The saturation field of the extended Hubbard model on a two-dimensional net with four-rings and two sites per cell

Spin-½ electrons move on an infinite two-dimensional lattice with sites A and B in each cell. Each cell's bonds, with the far end's cell offset in brackets, are of two types:
  α: A–B, A–B(0,1)
  β: B–B(1,0), B–B(1,1)
Coordination numbers are 2 for A, and 6 for B.

  H = Σ_bonds [−t T_ij + V n_i n_j] + Σ_sites U d_i,

with T_ij = Σ_σ (c†_iσ c_jσ + h.c.), n_i = n_i↑ + n_i↓ and d_i = n_i↑ n_i↓. Here t = 1, V = 1 and U = 4. There is n = 1 electron per site. A field adds −ω times the total Sᶻ. What is the least ω = ω_c at which the state with all spins up is a ground state?

Bounds are rounded outwards (lower ones down, upper ones up), and Lanczos's values of Δ up. Percentages come from the printed bounds.

A lower bound on ω_c. The polarized state cannot hop, and is an eigenstate of H with energy 2 per site. If one flipped spin changes H by Δ, a dilute gas of them wins for ω < −Δ. Apply −S⁻_A + 3 S⁻_B, summed over the cells R with phase exp(ik·R) at k = (π, 0). Lanczos's recursion from this state has the diagonal elements 0, 3, 4420/1149, ≈4.0561, ≈4.0176 and squared couplings 20.8, 2298/65, ≈29.579, ≈27.591. Numbers marked ≈ are rounded from exact fractions, which the later steps use. Two vectors give Δ = 1.5 − √(2.25 + 20.8) ≤ −3.3010, and further ones −5.0688, −5.8400 and −6.1743.
A larger basis has every configuration, up to translation, that H reaches in a few steps from a flip within one site. With 128 of them, the lowest Δ is about −4.762 at k = (0, 0), −4.653 at (0, π/2), −4.325 at (0, π), −4.551 at (2π/3, −2π/3), −5.304 at (2π/3, 2π/3), −6.292 at (π, 0) and −5.456 at (π, π/2). At k = (π, 0) the proved bounds are:
steps | configurations | ω_c is at least
1 | 10 | 3.6631
2 | 32 | 5.4062
3 | 72 | 6.0426
4 | 128 | 6.2919
6 | 288 | 6.4680
9 | 648 | 6.5353
10 | 800 | 6.5435
The flip can also fall apart. A hole at k = (π, 0) changes H by at most −10.4721, and a distant down electron at k = (0, 0) by at most 4.0000, so ω_c ≥ 6.4721, which is no better.

An upper bound. Spread the terms of one cell of H − ωSᶻ − μ Σ n_i over equivalent places in a cluster operator h, or in several (I, II, …). The whole is then a positive sum of symmetric copies of these, so if all spins up is lowest in each, it is an exact ground state. The table has the least ω for which this was proved, with each type of term's total shared equally and with the shares optimized. In equal sharing, each of several clusters counts once for every symmetric copy that it has per cell. Sites are named by position, so B10 is site B of cell (1,0).
row | sites | bonds | equal weights | optimized | excess over 6.5435 | seconds
(a) | A00 B00; B00 B10 | 1α; 1β | 13.042 | 9.631 | 47% | <0.1
(b) | A00 B00 B11 | 1α 1β | 10.296 | 9.474 | 45% | <0.1
(c) | A00 B00 B01 B11 | 2α 2β | 8.781 | 8.503 | 30% | 0.1
(d) | B00 A10 B10 B11 B21 | 2α 4β | 8.776 | 8.037 | 23% | 0.2
(e) | A00 B00 B01 A10 B10 B11 | 4α 3β | 9.206 | 8.049 | 23% | 0.8
(f) | A00 B00 B01 A10 B10 B11 B21 | 4α 5β | 8.989 | 7.748 | 18% | 5

Row (a), with sites numbered from 1 as listed, has bonds α 12 in I and β 12 in II. At ω = 9.64 and μ = 5.657, take
  h on I = −2 T_12 + 4 d_1 − 0.749 d_2 + 2 n_1 n_2 − 5.657 n_1 − 1.474 n_2 − 9.64 Sᶻ_1 − 1.999 Sᶻ_2.
  h on II = −2 T_12 + 4.749(d_1 + d_2)/2 + 2 n_1 n_2 − 4.183(n_1 + n_2)/2 − 7.641(Sᶻ_1 + Sᶻ_2)/2.
All spins up has −10.9505 and −6.0035. With Sᶻ lower by ½, 1, 3/2, … the lowest levels exceed that by about 0.002, 0.004, 6.21, 11.64 on I; 0.002, 0.003, 3.82, 7.64 on II. So ω_c ≤ 9.64. The table's 9.631 has a separate certificate, not shown, with less rounded coefficients.

Row (b) has bonds α 12, β 23. At ω = 9.48 and μ = 5.836, take
  h = −2 T_12 − 2 T_23 + 4 d_1 + 2.897 d_2 + 1.103 d_3 + 2 n_1 n_2 + 2 n_2 n_3 − 5.836 n_1 − 4.221 n_2 − 1.615 n_3 − 9.48 Sᶻ_1 − 5.526 Sᶻ_2 − 3.954 Sᶻ_3.
All spins up has −17.152. The levels exceed that by about 0.002, 0.003, 3.61, 6.35, 13.51, 18.96. So ω_c ≤ 9.48. The table's 9.474 has a separate certificate.

Row (c) has bonds α 12 13, β 24 34. At ω = 8.51 and μ = 6.279, take
  h = −2(T_12 + T_13)/2 − 2(T_24 + T_34)/2 + 4 d_1 + 1.598(d_2 + d_3)/2 + 2.402 d_4 + 2(n_1 n_2 + n_1 n_3)/2 + 2(n_2 n_4 + n_3 n_4)/2 − 6.279 n_1 − 3.616(n_2 + n_3)/2 − 2.663 n_4 − 8.51 Sᶻ_1 − 5.071(Sᶻ_2 + Sᶻ_3)/2 − 3.439 Sᶻ_4.
All spins up has −17.068. The levels exceed that by about 0.001, 0.003, 0.73, 2.45, 5.31, 7.18, 12.02, 17.02. So ω_c ≤ 8.51. The table's 8.503 has a separate certificate.

Row (d) has bonds α 23 24, β 13 14 35 45. At ω = 8.04 and μ = 6.469, take
  h = −2(T_23 + T_24)/2 − 2(T_13 + T_14 + T_35 + T_45)/4 + 4 d_2 + 1.59(d_1 + d_5)/2 + 2.41(d_3 + d_4)/2 + 2(n_2 n_3 + n_2 n_4)/2 + 2(n_1 n_3 + n_1 n_4 + n_3 n_5 + n_4 n_5)/4 − 6.469 n_2 − 2.23(n_1 + n_5)/2 − 4.239(n_3 + n_4)/2 − 8.04 Sᶻ_2 − 3.2(Sᶻ_1 + Sᶻ_5)/2 − 4.84(Sᶻ_3 + Sᶻ_4)/2.
All spins up has −16.978. The levels exceed that by about 0.0005, 0.001, 0.74, 1.59, 2.60, 3.71, 5.31, 6.79, 11.16, 16.08. So ω_c ≤ 8.04. The table's 8.037 has a separate certificate.

Row (f) is best, and equal weights reach only 8.776. Result: 6.5435 ≤ ω_c ≤ 7.748. So no larger complex can lie more than 1.2045 per flip below the best of the trial states. The upper bound comes from row (f), by a separate certificate that is not shown.